Local energies for Rydberg atoms with blockade on a wheel with six spokes

The bonds ⟨ij⟩ are 1–2, 1–6, 1–7, 2–3, 2–7, 3–4, 3–7, 4–5, 4–7, 5–6, 5–7, 6–7. Each atom is 0 or 1 (excited, at energy δ), and bonded atoms are never both excited. Each allowed flip has amplitude −g. Enclose the lowest eigenvalue E₀ for
  (a) g = 1; δ = 1 on site 7 and 0 elsewhere
  (b) g = 3 on site 7 and 2 elsewhere; δ = −6
  (c) g = 3; δ = −4

Bounds are rounded outwards (lower ones down, upper ones up). Percentages come from the rounded numbers as printed.

(a) No off-diagonal element is positive, so by Perron–Frobenius some ground state is nonnegative and has every symmetry. Up to the site permutations (1 2 3 4 5 6) and (1 3)(4 6), the amplitudes (with their weights) are ψ₁ on 0000000 (1), ψ₂ on 1000000 (6), ψ₃ on 0000001 (1), ψ₄ on 1010000 (6), ψ₅ on 1001000 (3), ψ₆ on 1010100 (2). The weight w counts the configurations that share an amplitude. H is symmetric for the squared norm Σ wψ², and ⟨H⟩ = Σ wψ(Hψ)/Σ wψ². On the amplitudes, H acts as
  (Hψ)₁ = −6ψ₂ − ψ₃
  (Hψ)₂ = −ψ₁ − 2ψ₄ − ψ₅
  (Hψ)₃ = −ψ₁ + ψ₃
  (Hψ)₄ = −2ψ₂ − ψ₆
  (Hψ)₅ = −2ψ₂
  (Hψ)₆ = −3ψ₄
The row sums are −7, −4, 0, −3, −2, −3, so E₀ ≥ −7 (Gershgorin).

For any positive ψ, the lowest level is a weighted average of the entry-by-entry ratios Hψ/ψ, as the overlap of ψ with that nonnegative ground state shows. So the least ratio is a lower bound (Barta), while ⟨H⟩ is an upper bound. ψ = (5, 3, 1, 2, 2, 2) gives Hψ = (−19, −11, −4, −8, −6, −6), with ratios of about −3.8, −3.67, −4, −4, −3, −3. The least gives E₀ ≥ −4, and ⟨H⟩ = (−95 − 198 − 4 − 96 − 36 − 24)/(25 + 54 + 1 + 24 + 12 + 8) = −453/124 ≤ −3.6532.

ψ = (19, 11, 5, 8, 6, 7) gives Hψ = (−71, −41, −14, −29, −22, −24), with ratios of about −3.74, −3.73, −2.8, −3.625, −3.67, −3.43. The least gives E₀ ≥ −71/19 ≥ −3.7369, and ⟨H⟩ = (−1349 − 2706 − 70 − 1392 − 396 − 336)/(361 + 726 + 25 + 384 + 108 + 98) = −6249/1702 ≤ −3.6715.

ψ = (80, 46, 18, 32, 25, 26) gives Hψ = (−294, −169, −62, −118, −92, −96), with ratios of about −3.675, −3.67, −3.44, −3.69, −3.68, −3.69. The least gives E₀ ≥ −48/13 ≥ −3.6924, and ⟨H⟩ = (−23520 − 46644 − 1116 − 22656 − 6900 − 4992)/(6400 + 12696 + 324 + 6144 + 1875 + 1352) ≤ −3.6757.

Hence −3.6924 ≤ E₀ ≤ −3.6757, a gap of 0.45% of the trial energy's depth below the best unsymmetrized configuration (at 0). Numerically (uncertified) E₀ ≈ −3.6759, so the lower bound has 99% of the slack.

(b) Now
  (Hψ)₁ = −12ψ₂ − 3ψ₃
  (Hψ)₂ = −2ψ₁ − 6ψ₂ − 4ψ₄ − 2ψ₅
  (Hψ)₃ = −3ψ₁ − 6ψ₃
  (Hψ)₄ = −4ψ₂ − 12ψ₄ − 2ψ₆
  (Hψ)₅ = −4ψ₂ − 12ψ₅
  (Hψ)₆ = −6ψ₄ − 18ψ₆
The row sums are −15, −14, −9, −18, −16, −24, so E₀ ≥ −24.

ψ = (1, 1, 1, 2, 1, 6) gives Hψ = (−15, −18, −9, −40, −16, −120), with ratios −15, −18, −9, −20, −16, −20. The least gives E₀ ≥ −20, and ⟨H⟩ = (−15 − 108 − 9 − 480 − 48 − 1440)/(1 + 6 + 1 + 24 + 3 + 72) = −2100/107 ≤ −19.6261.

ψ = (7, 10, 2, 28, 6, 90) gives Hψ = (−126, −198, −33, −556, −112, −1788), with ratios of about −18, −19.8, −16.5, −19.86, −18.67, −19.87. The least gives E₀ ≥ −298/15 ≥ −19.8667, and ⟨H⟩ = (−882 − 11880 − 66 − 93408 − 2016 − 321840)/(49 + 600 + 4 + 4704 + 108 + 16200) ≤ −19.8519.

Hence −19.8667 ≤ E₀ ≤ −19.8519, a gap of 0.80% of the trial energy's depth below the best unsymmetrized configuration (at −18). Numerically E₀ ≈ −19.8539, so the lower bound has 86% of the slack.

(c) Now
  (Hψ)₁ = −18ψ₂ − 3ψ₃
  (Hψ)₂ = −3ψ₁ − 4ψ₂ − 6ψ₄ − 3ψ₅
  (Hψ)₃ = −3ψ₁ − 4ψ₃
  (Hψ)₄ = −6ψ₂ − 8ψ₄ − 3ψ₆
  (Hψ)₅ = −6ψ₂ − 8ψ₅
  (Hψ)₆ = −9ψ₄ − 12ψ₆
The row sums are −21, −16, −7, −17, −14, −21, so E₀ ≥ −21.

ψ = (4, 3, 1, 4, 2, 6) gives Hψ = (−57, −54, −16, −68, −34, −108), with ratios −14.25, −18, −16, −17, −17, −18. The least gives E₀ ≥ −18, and ⟨H⟩ = (−228 − 972 − 16 − 1632 − 204 − 1296)/(16 + 54 + 1 + 96 + 12 + 72) = −4348/251 ≤ −17.3227.

ψ = (10, 9, 3, 12, 6, 20) gives Hψ = (−171, −156, −42, −210, −102, −348), with ratios of about −17.1, −17.33, −14, −17.5, −17, −17.4. The least gives E₀ ≥ −35/2 = −17.5, and ⟨H⟩ = (−1710 − 8424 − 126 − 15120 − 1836 − 13920)/(100 + 486 + 9 + 864 + 108 + 800) ≤ −17.3789.

ψ = (43, 39, 10, 53, 25, 88) gives Hψ = (−732, −678, −169, −922, −434, −1533), with ratios of about −17.02, −17.38, −16.9, −17.40, −17.36, −17.42. The least gives E₀ ≥ −1533/88 ≥ −17.4205, and ⟨H⟩ = (−31476 − 158652 − 1690 − 293196 − 32550 − 269808)/(1849 + 9126 + 100 + 16854 + 1875 + 15488) ≤ −17.3843.

Hence −17.4205 ≤ E₀ ≤ −17.3843, a gap of 0.67% of the trial energy's depth below the best unsymmetrized configuration (at −12). Numerically E₀ ≈ −17.3850, so the lower bound has 98% of the slack.